A donor in a flat parabolic dot

The confinement has ω_x = 0.5 and ω_y = 2. In effective atomic units and without spin, H = ½p² + 0.125x² + 2y² − 1/r. Enclose E, the lowest level with odd parity under x → −x and odd parity under y → −y, in the 2D continuum.

Bounds, including intermediate ones, are rounded outwards (lower ones down, upper ones up), and each ε up to which W ≥ 0 is proved is rounded down. Gaps and percentages come from the printed numbers.

Expanded, H = H₀ − 1/r with H₀ = ½p² + 0.125x² + 2y². Its normal modes have Ω = 0.5 along x, with one quantum of 0.5 for the odd parity; Ω = 2 along y, with one quantum of 2 for the odd parity. So its spectrum in the sector starts at E₀ = 3.75.

Dropping the harmonic terms leaves the Coulomb level n = 5/2, so E ≥ −2/25. Giving 0.095p² to the attraction puts its level n = 5/2 at −0.08/0.19. Then H₀ − 0.095p² starts at 3.75·√0.81 ≥ 3.3750. Together, E ≥ 2.9539. From above, the trial function r² e^(−λr) with n, abs(m) = 5/2, 2 has ⟨H⟩ = 0.5λ² − 0.4λ + (357/32)/λ², and λ = 2.3 gives E ≤ 3.8340.

To prove E ≥ ε, show that H − ε has no negative eigenvalue. For a share t of the kinetic energy, write H − ε = [t(p² + λ²)/2 − 1/r] + W. The bracket is diagonal in the Sturmians, which are Coulomb functions with the common exponent λ and ⟨1/r⟩ = 1. Its entries are tλn − 1, with n = radial nodes + |m| + ½, so only the first few are negative. If W ≥ 0, then W ≥ WP(PWP)⁻¹PW for any projector P (Aronszajn), and with P on a few Sturmians that leaves a finite matrix. For one function φ, with w = ⟨s, Wφ⟩ on each Sturmian s, the determinant changes sign, so that one negative eigenvalue is lifted, if ⟨φ, Wφ⟩ + Σw²/(tλn − 1) < 0. Sturmians left out of a table have w = 0.

Take t = 0.141, λ = 2.5 and ε = 3.029. Then H₀ − 0.0705p² starts at 3.75·√0.859 ≥ 3.4755. That is at least ε + tλ²/2 = 3.469625, so W ≥ 0. For the single Sturmian φ with n, abs(m) = 5/2, 2,
  Wφ = [5.36875/r − 6.154 + 0.125x² + 2y²]φ.
The table has each operator's element between s and φ at λ = 1. By scaling, w is their sum with the weights −6.154/2.5 = −2.4616, 0.125/2.5³ = 0.008 and 2/2.5³ = 0.128, plus 5.36875 for s = φ.
s (n, abs(m)) | overlap | x² | y² | w | tλn − 1 | w²/(tλn − 1)
5/2, 2 | 5/2 | 105/8 | 105/8 | 0.9998 | −0.11875 | −8.418
7/2, 2 | −√5/2 | −63√5/8 | −63√5/8 | 0.3573 | 0.23375 | 0.5462
9/2, 2 | 0 | 21√15/8 | 21√15/8 | 1.383 | 0.58625 | 3.263
9/2, 4 | 0 | 9√105/8 | −9√105/8 | −1.383 | 0.58625 | 3.263
11/2, 2 | 0 | −3√35/8 | −3√35/8 | −0.3017 | 0.93875 | 0.09696
11/2, 4 | 0 | −3√105/8 | 3√105/8 | 0.4611 | 0.93875 | 0.2265
The last column and ⟨φ, Wφ⟩ = 0.9998 add up to −0.023 < 0. That lifts the bracket's only negative entry, so E ≥ 3.029.

Now P takes all Sturmians with n ≤ N. The upper bound is Rayleigh–Ritz's in the same shells, with its own λ, and both are checked in interval arithmetic.
N | functions | λ | t | lower | upper | gap/binding | seconds, given λ
5/2 | 1 | 2.6 | 0.134 | 3.036 | 3.84 | 1.2 | 0.01
7/2 | 2 | 3.5 | 0.088 | 3.042 | 3.63 | 0.89 | 0.01
9/2 | 4 | 2.8 | 0.1156 | 3.072 | 3.25 | 0.27 | 0.01
13/2 | 9 | 2.8 | 0.114 | 3.0829 | 3.124 | 0.062 | 0.01
17/2 | 16 | 4 | 0.06675 | 3.0885 | 3.101 | 0.019 | 0.02
23/2 | 30 | 4 | 0.0666 | 3.09017 | 3.09103 | 0.0013 | 0.03
31/2 | 56 | 4 | 0.06659 | 3.090272 | 3.090310 | 5.8e-5 | 0.04
43/2 | 110 | 5 | 0.04582 | 3.09029215 | 3.090293021 | 1.3e-6 | 0.08
59/2 | 210 | 5 | 0.045 | 3.09029298010 | 3.09029298042 | 4.9e-10 | 0.07
The binding energy obeys 0.65970701958 ≤ E₀ − E ≤ 0.65970701990, and relative gaps use its lower end. The earlier lower bounds fall short of the best upper one by 481% (free atom), 21% (shared kinetic energy) and 9.3% (one-function projection).

Keeping only the lowest angular momenta, at N = 31/2 and the same λ, with t searched afresh:
max abs(m) | its weight in ψ at N = 59/2 (uncertified) | lower | upper
2 | 0.7999 | 3.046 | 3.55
4 | 0.1700 | 3.083 | 3.20
6 | 0.0260 | 3.0893 | 3.112
8 | 0.0036 | 3.09016 | 3.0943
10 | 4.6e-4 | 3.090272 | 3.09094

At N = 31/2 and λ = 4, a small t leaves more Sturmians with tλn < 1, and a large t makes W ≥ 0 fail sooner:
t | 1/(tλ) | W ≥ 0 is proved up to ε = | lower
0.007 | 35.7 | 3.6808 | none found
0.02 | 12.5 | 3.5523 | 3.0867
0.04 | 6.25 | 3.3542 | 3.08969
0.06659 | 3.75 | 3.090272 | 3.090272
0.13 | 1.92 | 2.4577 | 2.457

The best Ritz function's moments (uncertified), with the first trial's in brackets, are ⟨1/r⟩ ≈ 0.703 (0.920), ⟨x²⟩ ≈ 2.23 (0.992) and ⟨y²⟩ ≈ 0.721 (0.992).

Other levels, bounded the same way:
sector | level | lower | upper | level − E ≥ | ≤
even in x, even in y | 1 | −1.69751 | −1.69734 | −4.78781 | −4.78763
odd in x, even in y | 1 | 0.93586 | 0.93587 | −2.15444 | −2.15442
even in x, odd in y | 1 | 2.12772 | 2.12783 | −0.96258 | −0.96246

The sector's lowest level of H + gy² is concave in g, and its slope is the mean ⟨y²⟩. So the chords between lower bounds at ±g and E ≤ 3.09029298042 enclose that mean.
g | lower at g | lower at −g | mean ≥ | ≤
0.04 | 3.11899590379 | 3.06131442684 | 0.7175 | 0.7245
0.004 | 3.09317554372 | 3.08740766051 | 0.72064 | 0.72133
0.0004 | 3.09058136035 | 3.09000457230 | 0.720949 | 0.721021